Bounds on ground-state correlations in the t–J model on the triangular tube at n = 2/3

Spin-½ electrons move on an infinite one-dimensional lattice with sites A, B and C in each cell, and the operators c are projected so that no site is doubly occupied. Each cell's bonds, with the far end's cell offset in brackets, are of two types:
  α (legs): A–A(1), B–B(1), C–C(1), with t = −1, J = 0.5
  β (rungs): A–B, A–C, B–C, with t = −1.5, J = 1.12
Each site has four bonds.

  H = Σ_bonds [−t T_ij + J(S_i·S_j − (1/4) n_i n_j)],

with T_ij = Σ_σ (c†_iσ c_jσ + h.c.), n_i = n_i↑ + n_i↓ and S_i the spin at i. There are n = 2/3 electrons per site, or 2 per cell, and e is the ground-state energy per site. What can be proved about ⟨n(A0) n(B0)⟩ and ⟨S(A0)·S(A1)⟩ and about other local means, in any ground state averaged over the translations and point symmetries of H? Sites are named by position, so B1 is site B of cell 1.

Bounds and proved ranges are rounded outwards (lower ends down, upper ends up), and a tiny safety margin can shift even round values. Percentages and ratios come from the printed numbers.

Averaging also over spin rotations changes none of the means bounded here. The state's expectation values (moments) have the given density, and obey four more kinds of constraint. Minimizing and maximizing a mean over all symmetric moments that do so is a semidefinite program, whose dual certifies the range.

Positivity: ⟨O†O⟩ ≥ 0 for every O on one bond, and for all linear combinations of the following. Operators are taken from windows: those of radius 0 to 6, counted in bonds, around the sites A0 B0 hold 2, 7, 13, 19, 25, 31 and 37 sites. The largest supplies c_i. That of radius 2 supplies S_i; n_i; c†_i c_j; c_i c_j; ñ_i c_j; S_i c_j; S_i S_j. Here a pair i, j is a bond; ñ_i = n_i − 2/3. Adjoints and all spin components are included. Positivity is also imposed for all O on the sites A0 B0 C0 A1 B1. These involve 769 moments and give e ≥ −1.3743.

Energy: a ground state lies below every trial state. Uncorrelated sites, filled at random, have energy −0.18. A Fermi sea with one fixed spin direction on each site (hardly any net spin) gives e ≤ −1.1111. Matrix-product states of bond dimension 16, 40 and 100 give e ≤ −1.2866, −1.3000 and −1.3042. So the moments' energy is held below −1.3042.

Stationarity: ⟨[H, O]⟩ = 0 for every number-conserving O. A search among O of low degree gave no independent equations with no new moments.

Stability: the state is a ground state of H − μN for some chemical potential μ, so ⟨O†[H − μN, O]⟩ ≥ 0. This is imposed for linear combinations of one-site operators from the window of radius 2. Since μ is unknown, they have to conserve N. For Hermitian O it is the sum rule ⟨[O, [H, O]]⟩ ≥ 0:
  O = n(A0) gives −3⟨T(A0,B0)⟩ − 2⟨T(A0,A1)⟩ ≥ 0;
  O = Sᶻ(A0) gives −0.75⟨T(A0,B0)⟩ − (112/75)⟨S(A0)·S(B0)⟩ − 0.5⟨T(A0,A1)⟩ − (2/3)⟨S(A0)·S(A1)⟩ ≥ 0.

The table has the proved ranges as constraints are added, and then as some are weakened again.
constraints | ⟨n(A0) n(B0)⟩ | ⟨S(A0)·S(A1)⟩ | seconds
single bonds and energy | 0.333 to 0.667 | −0.501 to 0.167 | <0.1
positivity and energy | 0.342 to 0.451 | −0.251 to −0.017 | 8
+ stationarity | 0.342 to 0.451 | −0.251 to −0.017 | 7
+ stability | 0.342 to 0.451 | −0.251 to −0.017 | 7
all four, with the mean-field ceiling −1.1111 | 0.333 to 0.540 | −0.284 to 0.105 | 7
no energy ceiling | 0.333 to 0.667 | −0.318 to 0.143 | 7
no energy ceiling and no stability | 0.333 to 0.667 | −0.318 to 0.167 | 5
For ⟨n(A0) n(B0)⟩, stationarity leaves the range as it is. With no ceiling it is 3.1 times as wide. For ⟨S(A0)·S(A1)⟩, stationarity leaves the range as it is. With no ceiling it is 2.0 times as wide.

With all constraints, the proved ranges are these, beside uncertified values.
mean | bonds apart | proved range | best trial state | mean field
⟨T(A0,B0)⟩ | 1 | −0.626 to −0.265 | −0.527 | −0.667
⟨T(A0,A1)⟩ | 1 | −0.539 to −0.170 | −0.293 | 0.000
⟨T(A0,B1)⟩ | 2 | 0.026 to 0.288 | 0.154 | 0.000
⟨T(A0,A2)⟩ | 2 | −0.247 to 0.258 | −0.024 | 0.000
⟨S(A0)·S(A1)⟩ | 1 | −0.251 to −0.017 | −0.159 | −0.111
⟨S(A0)·S(B0)⟩ | 1 | −0.177 to 0.068 | 0.015 | 0.083
⟨S(A0)·S(B1)⟩ | 2 | −0.190 to 0.039 | −0.089 | −0.111
⟨S(A0)·S(A2)⟩ | 2 | −0.301 to 0.250 | 0.058 | 0.111
⟨n(A0) n(B0)⟩ | 1 | 0.342 to 0.451 | 0.373 | 0.333
⟨n(A0) n(A1)⟩ | 1 | 0.356 to 0.494 | 0.429 | 0.444
⟨n(A0) n(A2)⟩ | 2 | 0.348 to 0.541 | 0.443 | 0.444
⟨n(A0) n(B1)⟩ | 2 | 0.393 to 0.482 | 0.435 | 0.444

The sign of the spin correlation is antiferromagnetic for ⟨S(A0)·S(A1)⟩, and left open for ⟨S(A0)·S(B0)⟩, ⟨S(A0)·S(B1)⟩ and ⟨S(A0)·S(A2)⟩. The ranges exclude the mean-field value of ⟨T(A0,B0)⟩, ⟨T(A0,A1)⟩, ⟨T(A0,B1)⟩, ⟨S(A0)·S(B0)⟩ and ⟨n(A0) n(B0)⟩. The energy itself is known to 6.2% of the 1.1242 gained over the uncorrelated sites: −1.3743 ≤ e ≤ −1.3042.